The 5dσ level of Li²⁺ beside an antiproton at R = 3 bohr

An electron in ℝ³ has H = −½Δ − 3/r_A + 1/r_B in atomic units, with A and B fixed 3 apart. In ξ = (r_A+r_B)/3 and η = (r_B−r_A)/3, 5dσ has axial angular momentum m = 0, 2 nodes in ξ and 2 nodes in η. We enclose the 5dσ eigenvalue E.

Bounds are rounded outwards (lower ones down, upper ones up). Gaps and percentages come from the printed numbers, unless stated otherwise.

At R = 0 the level is the 5d state of charge 2, at −2/25. At large R, 5dσ becomes A's n = 5 parabolic state with n₁ = 2, n₂ = 2, at −9/50.

With E = −(2/9)p², 2r_Ar_B(H−E) splits into
X = −∂(ξ²−1)∂ + p²(ξ²−1) − 6ξ on ξ > 1 and Y = −∂(1−η²)∂ + p²(1−η²) − 12η on |η| < 1.
Let α be X's third eigenvalue, and β Y's third. Both grow with p, and they cancel at the p of 5dσ. So any p and λ with α ≥ λ ≥ −β prove E ≥ −(2/9)p², and the reverse inequalities prove the reverse.

For a lower bound take p = 0.65 and λ = −7, and put ν = 6/2p = 60/13 and x = 1.3(ξ−1). Expand in Laguerre functions, f = e^(−x/2) Σ cₖLₖ(x). X is the diagonal 2.6(k+1/2) − ν(ν−1) − 6, plus D†D with D = x d/dx + x/2 − 47/13. D†D is a sum of squares that link neighbouring k. Dropping the squares that reach k ≥ 6 can only lower X + 7. It leaves a diagonal tail ≥ 1.21 and this form, exact in the proof and rounded here:
−14.39c₀² − 11.79c₁² − 9.186c₂² − 6.586c₃² − 3.986c₄² − 1.386c₅² + (3.615c₀ + c₁)² + (2.615c₁ + 2c₂)² + (1.615c₂ + 3c₃)² + (0.6154c₃ + 4c₄)² + (−0.3846c₄ + 5c₅)².
Gaussian elimination, here and below on the exact form, gives the pivots −1.32 (c₀), 5.99 (c₁), −7.14 (c₂), 6.08 (c₃), 11.2 (c₄), 23.3 (c₅). Each negative one counts an eigenvalue under λ, and with 2 negative pivots, α ≥ −7.

On series Σ (2l+1)uₗPₗ(η) of Legendre polynomials, Y − 7 has the form Σ [(2l+1)(l²+l−19)uₗ² + 12(l+1)(uₗ−uₗ₊₁)² + 0.4225(l+1)(l+2)(uₗ−uₗ₊₂)²/(2l+3)]. Dropping the squares that reach l ≥ 6 leaves a tail ≥ 23 and this symmetric 6×6 band matrix:
l | diagonal | to l+1 | to l+2 | pivot
0 | −6.718 | −12 | −0.2817 | −6.72
1 | −14.49 | −24 | −0.507 | 6.94
2 | −3.994 | −36 | −0.7243 | −83.5
3 | 36.45 | −48 | −0.9389 | 53.4
4 | 117.7 | −60 | – | 75.2
5 | 181.9 | – | – | 133
With 2 negative pivots, β ≥ 7 and E ≥ −(2/9)(0.65)² ≥ −0.094.

For an upper bound keep every square, but set the coefficients with k ≥ 6 or l ≥ 6 to zero, which can only raise α and β. At p = 0.566, λ = −8.4 and ν = 1500/283, X + 8.4 gives
−19.26c₀² − 17.00c₁² − 14.73c₂² − 12.47c₃² − 10.21c₄² − 7.941c₅² + (4.300c₀ + c₁)² + (3.300c₁ + 2c₂)² + (2.300c₂ + 3c₃)² + (1.300c₃ + 4c₄)² + (0.3004c₄ + 5c₅)² + (−0.6996c₅)²,
with pivots −0.768 (c₀), 19.0 (c₁), −7.74 (c₂), 4.38 (c₃), −0.299 (c₄), 25.1 (c₅), so α < −8.4. Y − 8.4 gives Σ [(2l+1)(l²+l−20.4)uₗ² + 12(l+1)(uₗ−uₗ₊₁)² + 0.320356(l+1)(l+2)(uₗ−uₗ₊₂)²/(2l+3)]:
l | diagonal | to l+1 | to l+2 | pivot
0 | −8.186 | −12 | −0.2136 | −8.19
1 | −18.82 | −24 | −0.3844 | −1.23
2 | −11.24 | −36 | −0.5492 | 447
3 | 26.30 | −48 | −0.7119 | 24.6
4 | 105.8 | −60 | – | 12.0
5 | 239.3 | – | – | −75.1
With 3 negative pivots, β < 8.4 and E < −0.071.

Keeping N Laguerre and L Legendre terms, and tuning p, gives these bounds on E. The spreads are the distances between the two bounds on α, and on β, at the true p.
N | L | α spread | β spread | lower | upper | gap/(−E) | time
0 | 0 | – | – | −0.455 | none | – | 6 ms
4 | 4 | 9 | 2 | −0.110 | −0.052 | 81% | 8 ms
5 | 6 | 6 | 0.1 | −0.0942 | −0.0716 | 31% | 8 ms
6 | 6 | 5 | 0.1 | −0.0860 | −0.0717 | 20% | 10 ms
8 | 6 | 0.9 | 0.1 | −0.0739 | −0.0717 | 3.1% | 8 ms
10 | 8 | 4×10⁻⁷ | 9×10⁻⁵ | −0.07180738 | −0.07180690 | 0.00067% | 8 ms
10 | 10 | 4×10⁻⁷ | 1×10⁻⁸ | −0.0718069344 | −0.0718069321 | 3.2×10⁻⁶% | 8 ms
The first row, with no squares, solves 10p + 3/p − 9/p² = 12. With long cuts but one whole group of squares omitted, the bound is −0.290 without 12(1−η) (304% too low), −0.141 without D†D (96% too low) and −0.0730 without p²(1−η²) (1.7% too low).

Uncertified, the eigenfunctions of X and Y for 5dσ have ⟨ξ⟩ = 4.603, ⟨ξ²⟩ = 40.98, ⟨η⟩ = −0.092 and ⟨η²⟩ = 0.372. So ⟨1/r_A⟩ = (2/3)(4.603 − 0.092)/(40.98 − 0.372) = 0.0741, ⟨1/r_B⟩ = (2/3)(4.603 + 0.092)/(40.98 − 0.372) = 0.0771. Their unrounded values give ⟨−½Δ⟩ = 0.0733 and, by the virial theorem, dE/dR = −0.00049.

Stretching the pair in 5dσ, cuts that reach a gap of 0.01% before rounding give:
R | p | N | L | E
1.5 | 0.29 | 15 | 6 | [−0.075758, −0.075752]
3 | 0.57 | 9 | 8 | [−0.071808, −0.071806]
5 | 1.0 | 5 | 9 | [−0.080875, −0.080872]
8 | 1.8 | 5 | 10 | [−0.098101, −0.098092]
12 | 2.9 | 4 | 12 | [−0.11408, −0.11407]
25 | 6.7 | 4 | 15 | [−0.14237, −0.14235]